The one-dimensional soft-Coulomb model of H₅²⁺

Three electrons on a continuous line repel by w(r) = 1/√(r² + 0.25), in atomic units. Fixed nuclei of charges 1, 1, 1, 1 and 1 at x = −6, −3, 0, 3 and 6 attract each with v(x) = −1/√((x + 6)² + 0.25) − 1/√((x + 3)² + 0.25) − 1/√(x² + 0.25) − 1/√((x − 3)² + 0.25) − 1/√((x − 6)² + 0.25). E is the lowest doublet, and E′ the second doublet. Nuclear repulsion is not included.

Bounds, including those on v, orbital energies and Onsager's cost, are rounded outwards (lower ones down, upper ones up). Gaps come from the printed numbers.

Cutting the line at ±11 with Neumann conditions can only lower E, and v ≥ −0.545 outside. With one, two or three electrons out there, their repulsion dropped and the rest bounded as below, the energy is at least −4.234 − 0.545 = −4.779, −2.286 − 2 × 0.545 = −3.376 or −3 × 0.545 = −1.635. So a lower bound for |x| < 11 holds on the whole line, up to −4.779.

At the nuclei, v(0) = −1/√36.25 − 1/√9.25 − 2 − 1/√9.25 − 1/√36.25 = −2.990, v(3) = −1/√81.25 − 1/√36.25 − 1/√9.25 − 2 − 1/√9.25 = −2.935 and v(6) = −1/√144.25 − 1/√81.25 − 1/√36.25 − 1/√9.25 − 2 = −2.689. Inside the cuts, orbitals 1 to 5 have energies of at least −2.286, −2.175, −2.075, −1.875, −1.852. Dropping w gives E ≥ −2 × 2.286 − 2.175 = −6.747.

Onsager: w is positive definite, so the three electrons with countercharges 0.4, 0.5, 0.5, 0.5 and 0.4 at −6, −3, 0, 3 and 6 have energy ≥ 0, self-terms included. In place of their repulsion, v becomes −0.6/√((x + 6)² + 0.25) − 0.5/√((x + 3)² + 0.25) − 0.5/√(x² + 0.25) − 0.5/√((x − 3)² + 0.25) − 0.6/√((x − 6)² + 0.25), at a cost of ½(3 + 0.4² + 0.5² + 0.5² + 0.5² + 0.4²)w(0) + 0.9w(3) + 0.65w(6) + 0.4w(9) + 0.16w(12) ≤ 4.532. The new levels inside the cuts give E ≥ −2 × 1.158 − 1.098 − 4.532 = −7.946, worse than dropping w.

A preliminary trial state gives E ≤ −5.8. Bazley's inequality w ≥ P[P(w + c)⁻¹P]⁻¹P − c holds for any projection P and shift c > 0. If P keeps the orbital products with energy under the cutoff −5.8 + 3c, all others stay at or above −5.8, and a finite matrix gives the bound. Projected singly, the pairs in the orbitals (1,1,2), even or odd under exchange, would trade means for harmonic means:
pair | number | ⟨w⟩ | 1/⟨1/(w + 0.05)⟩ − 0.05
(1,1) even | 1 | 0.736 | 0.454
(1,2) odd | 1.5 | 0.485 − 0.209 ≈ 0.276 | 0.233
(1,2) even | 0.5 | 0.485 + 0.209 ≈ 0.694 | 0.448
First order is about −6.747 + 0.736 + 1.5 × 0.276 + 0.5 × 0.694 ≈ −5.250. The cutoff −5.65 keeps 45 doublets and gives −5.817. The best trial state's main configurations in the first eight orbitals have these uncertified weights.
orbitals | energy | in that matrix's lowest state | in the best trial state
(1,1,2) | −2 × 2.286 − 2.175 = −6.747 | 0.2854 | 0.2712
(1,2,3) | −2.286 − 2.175 − 2.075 = −6.536 | 0.2297 | 0.2266
(1,1,4) | −2 × 2.286 − 1.875 = −6.447 | 0.1291 | 0.1310
(1,2,5) | −2.286 − 2.175 − 1.852 = −6.313 | 0.1074 | 0.1096
(1,3,4) | −2.286 − 2.075 − 1.875 = −6.236 | 0.0946 | 0.0968
(2,3,3) | −2.175 − 2 × 2.075 = −6.325 | 0.0773 | 0.0746
(1,4,5) | −2.286 − 1.875 − 1.852 = −6.013 | 0.0203 | 0.0252
all others | – | 0.0562 | 0.0650

Rayleigh–Ritz with walls at ±11 gives upper bounds, and gaps are relative to w's effect, 0.937.
c | cutoff | Neumann states | lower | upper | gap | time
0.05 | −5.65 | 45 | −5.817 | −5.802 | 1.6% | 30 ms
0.3 | −4.9 | 121 | −5.8115 | −5.8083 | 0.34% | 40 ms
0.7 | −3.7 | 378 | −5.81011 | −5.80939 | 0.077% | 90 ms
1.5 | −1.3 | 1384 | −5.80974 | −5.80956 | 0.019% | 0.90 s
So −5.80974 ≤ E ≤ −5.80956. The trial state has ⟨Σw⟩ ≈ 0.656 and largest natural occupations 1.417, 0.993, 0.510, 0.055, with 0.49, 0.60, 0.82, 0.60 and 0.49 electrons nearest to x = −6, −3, 0, 3 and 6.

The same method encloses the other state.
state | bound without w (inside the cuts) | main orbitals and weight | lower | upper | minus E
second doublet | −6.647 | (1,2,4), 25% | −5.80154 | −5.80137 | [0.00802, 0.00837]

Moving the five nuclei gives:
spacings | nuclear repulsion | that plus E | E′ − E
2, 2, 2, 2 | 4w(2) + 3w(4) + 2w(6) + w(8) = 3.1414 | [−3.9968, −3.9942] | [0.0529, 0.0579]
2.5, 2.5, 2.5, 2.5 | 4w(2.5) + 3w(5) + 2w(7.5) + w(10) = 2.5319 | [−3.82454, −3.82353] | [0.02043, 0.02236]
3, 3, 3, 3 | 4w(3) + 3w(6) + 2w(9) + w(12) = 2.118606 | [−3.69114, −3.69095] | [0.00802, 0.00837]
3.5, 3.5, 3.5, 3.5 | 4w(3.5) + 3w(7) + 2w(10.5) + w(14) = 1.8205 | [−3.60092, −3.60064] | [0.00277, 0.00339]
4.5, 4.5, 4.5, 4.5 | 4w(4.5) + 3w(9) + 2w(13.5) + w(18) = 1.4199 | [−3.51558, −3.51543] | [0.00022, 0.00061]
The total rises at each step outwards.